A one-dimensional cluster A₂B₂ with contact forces

The real line holds two bosons A of mass 1 and two bosons B of mass 1. H = Σpᵢ²/2mᵢ + Σgᵢⱼδ(xᵢ − xⱼ) over six pairs (ħ = 1), where g(AA) = 1, g(AB) = −2 and g(BB) = −3. Is A₂B₂ stable, and where is the bottom E of its spectrum?

Decimal bounds, including those on the margin of stability, are rounded outwards (lower ones down, upper ones up). Percentages come from the printed bounds.

A pair of reduced mass μ has the cusp exp(−κ|x|), with κ = −μg: κ(AA) = −1 × 1/2 = −1/2, κ(AB) = 2 × 1/2 = 1 and κ(BB) = 3 × 1/2 = 3/2. So AB is bound at −½ × 1 × 2 = −1 and B₂ is bound at −½ × 3/2 × 3 = −9/4.

Hall–Post: the internal kinetic energy is the sum of the pairs' relative ones with weights (mᵢ + mⱼ)/4, and each weight divides that pair's energy. Dropping the AA repulsion leaves E ≥ −4 × 1/(1/2) − (9/4)/(1/2) = −25/2 = −12.5000.

Barta: E is at least the least Hψ/ψ of any positive ψ. The product ψ of the six cusps cancels every δ, and decays in each gap at the rate a = Σκ of the pairs spanning it. With vᵢ = −∂ᵢ ln ψ/mᵢ, the four orderings up to reflection have
ordering | a | v | Hψ/ψ = −Σ½mv² | probability
AABB | 3/2, 4, 7/2 | −3/2, −5/2, 1/2, 7/2 | −9/8 − 25/8 − 1/8 − 49/8 = −21/2 | 63/263
ABAB | 3/2, 3, 7/2 | −3/2, −3/2, −1/2, 7/2 | −9/8 − 9/8 − 1/8 − 49/8 = −17/2 | 84/263
ABBA | 3/2, 3, 3/2 | −3/2, −3/2, 3/2, 3/2 | −9/8 − 9/8 − 9/8 − 9/8 = −9/2 | 98/263
BAAB | 7/2, 3, 7/2 | −7/2, 1/2, −1/2, 7/2 | −49/8 − 1/8 − 1/8 − 49/8 = −25/2 | 18/263
The least value, in BAAB, proves E ≥ −25/2 = −12.5000. The probabilities go as 1/Πa, halved for ABBA and BAAB with no separate mirror image, and averaging gives E ≤ −4083/526 ≤ −7.7623.

The v need not be a gradient. Squaring ∂ᵢ + mᵢvᵢ proves E ≥ −max Σ½mv² whenever the separation speeds of two neighbours, before and after their exchange, add up to at least −2g: −2 for AA, 4 for AB and 6 for BB. The optimum rounds to this, with v reversed and negated in mirror images.
ordering | v | Σ½mv²
AABB | −1.2, −2.2, 0.21, 3.21 | 8.3141
ABAB | −2.05, −1.39, 0.2, 3.24 | 8.3361
ABBA | −2.46, −1.5, 1.5, 2.46 | 8.3016
BAAB | −2.84, 0.5, −0.5, 2.84 | 8.3156
In AABB, for instance, AA has 2 × (−1) = −2, AB has 2.41 + 1.59 = 4 with ABAB and BB has 2 × 3 = 6. Hence E ≥ −8.3361.

For an upper bound, let the rate in a gap depend freely on the two groups that it separates: a = 1.9 for A–AB₂, 3.3 for B–A₂B, 3.8 for A₂–B₂ and 3.3 for AB–AB.
ordering | probability | v | Σ½mv² | contacts Σga
AABB | 0.2871 | −1.9, −1.9, 0.5, 3.3 | 9.180 | 1.9 − 7.6 − 9.9 = −15.6
ABAB | 0.3306 | −1.9, −1.4, 0, 3.3 | 8.230 | −3.8 − 6.6 − 6.6 = −17
ABBA | 0.2871 | −1.9, −1.4, 1.4, 1.9 | 5.570 | −3.8 − 9.9 − 3.8 = −17.5
BAAB | 0.0952 | −3.3, 0, 0, 3.3 | 10.89 | −6.6 + 3.3 − 6.6 = −9.9
The unrounded entries give E ≤ −8.0736, and sums of 3, 8 and 24 such functions, with identical particles told apart and then symmetrized, give −8.1291, −8.1545 and −8.1622 (1.5 s).

Against E ≤ −8.1622, relative gaps are 53% for Hall–Post, 53% for Barta and 1.9% for the unrounded v, whose bound is −8.3189 (10 ms). Dropping the AA repulsion lowers that to −9.161. Uncertified, the optimum's multipliers (and the trial state) give probability 0.331 (0.338) to ABAB, 0.333 (0.305) to AABB and 0.217 (0.256) to ABBA, the trial state's three likeliest orderings, while ⟨δ⟩ is 0.68 (0.81) for AA, 1.44 (1.42) for AB and 1.93 (1.91) for BB.

The same bound on the fragments gives thresholds of at least −5.5468 for A + AB₂, −9/4 for A₂ + B₂, −2 for AB + AB and at least −1.8019 for B + A₂B. So A₂B₂ is stable, by at least 2.6154, or about 32% of |E|.